16 + 1 unequal charges on the sphere S² with the logarithmic repulsion −ln r

17 classical particles lie on the unit sphere in ℝ³: 16 of kind A with charge q = 1 and 1 of kind B with charge q = 2. A pair at chord distance r has the energy qq′ times −ln r. Enclose the lowest total energy E₀.

Bounds are rounded outwards (lower ones down, upper ones up). Unless stated otherwise, gaps come from the printed bounds, and shares of the gap are rounded so that they add up.

With t = x·y = 1 − r²/2, two unit charges have f(t) = −½ ln(2 − 2t). The zonal polynomials of S² are P₁ = t, P₂ = (3t² − 1)/2, P₃ = (5t³ − 3t)/2, P₄ = (35t⁴ − 30t² + 3)/8, … By the addition theorem, Σ_ij z_i z_j P_k(t_ij) ≥ 0 for any weights z.

First take z = q. Then any h = Σ c_k P_k ≤ f with c₁, c₂, … ≥ 0 gives E₀ ≥ [324c₀ − 20h(1)]/2, as Σq = 18 and Σq² = 20. That is the Delsarte–Yudin problem for M = 81/5 ≈ 16.2 equal particles. If their low multipoles vanished, a particle's partners would have Σ t^j = M⟨t^j⟩ − 1, with the uniform average ⟨t^j⟩, that is −1, 4.4, −1, 2.24, −1, 1.3143, … The best h of degree m touches f at the nodes t of their Gauss or Radau rule, with weights w, and proves 10 Σ w f. The table uses the unrounded t and w.
m | t (w) | f(t) | lower bound
1 | −0.066 (15.2) | −0.3784 | −57.6
2 | −1 (3.74), 0.239 (11.46) | −0.6931, −0.2097 | −49.98
3 | −0.616 (7.37), 0.452 (7.83) | −0.5866, −0.04559 | −46.81
4 | −1 (1.58), −0.372 (7.4), 0.537 (6.21) | −0.6931, −0.5048, 0.03853 | −45.943
5 | −0.821 (3.61), −0.175 (6.3), 0.579 (5.29) | −0.6462, −0.4273, 0.08649 | −45.667
6 | −1 (0.17), −0.802 (3.56), −0.167 (6.21), 0.581 (5.26) | −0.6931, −0.6409, −0.4236, 0.08783 | −45.662

A single h touches f at the same t for all pairs, whatever their charges. Instead give pairs of the kinds a and b their own h_ab = c_ab + Σ G_k[a, b] P_k ≤ f. If the matrices G_k are positive semidefinite, each multipole term T_k = ½ Σ_ij q_i q_j G_k[a_i, a_j] P_k(t_ij) is nonnegative, and E is a constant plus Σ_pairs qq′(f − h_ab) + Σ T_k. A certificate of degree 4, checked in interval arithmetic, is
h_AA = −0.23326 + 0.6454 P₁ + 0.2616 P₂ + 0.1098 P₃ + 0.0337 P₄
h_AB = −0.24188 + 0.6173 P₁ + 0.2274 P₂ + 0.0796 P₃ + 0.0182 P₄
The lone B has no pair of its own, and G_k[B, B] = 0.5905, 0.1977, 0.0578, 0.0099. The G_k pass an exact positivity test, with determinants 4.9×10⁻⁵, 7.6×10⁻⁶, 1.0×10⁻⁵, 2.4×10⁻⁶. The constant is qq′c_ab for each pair, less ½q² Σ_k G_k[a, a] for each particle:
E₀ ≥ 120 × (−0.23326) + 32 × (−0.24188) − 8 × 1.0505 − 2 × 0.8559 = −45.84716.

Semidefinite programs give the best certificates. The middle columns are the dual optimum's nearest shell with at least 0.05 partners, as t (partners), and are uncertified.
degree | A around A | A around B | lower bound | seconds
1 | −0.052 (15) | −0.118 (16) | −57.5 | 0.04
2 | 0.259 (11.3) | 0.162 (12.13) | −49.94 | 0.06
4 | 0.567 (6.05) | 0.394 (7.38) | −45.845 | 0.1
5 | 0.616 (5.01) | 0.405 (7.19) | −45.533 | 0.1
7 | 0.62 (4.85) | 0.458 (6.11) | −45.4854 | 0.2
12 | 0.625 (4.73) | 0.457 (6.11) | −45.4757 | 0.3
20 | 0.625 (4.73) | 0.457 (6.11) | −45.4756 | 0.7

The best of 800 numerical descents (point group C2v) has its nearest pairs in these ranges (up to four in a row).
pairs | t (partners) | energy of all such pairs
A around A | 0.69 to 0.52 (4.5), 0.42 (0.25), 0.36 to 0.32 (0.25), 0.22 (0.25) | −34.42650
A around B | 0.49 (4), 0.39 (2), −0.16 (2), −0.26 (4) | −10.99757
So −45.4756 ≤ E₀ ≤ −45.4240. Relative to the correlation energy (the 16.07 saved over random positions), the gap is 1.5% with a single h of degree 6, and with matrices 75% at degree 1, 28% at 2, 2.6% at 4, 0.68% at 5, 0.38% at 7, 0.32% at 12 and 0.32% at 20.

From unrounded values, the last gap comes from f − h on AA pairs (37%), T₅ (20%), T₆ (18%), T₁₀ (5%) and other terms, each no larger (20% in all). In the degree-20 certificate, the top eigenvectors of G₁, G₂, …, times the charges, weight a B 1.88, 1.64, 1.3, 0.77, 0.16 times as much as an A, against the charge ratio 2.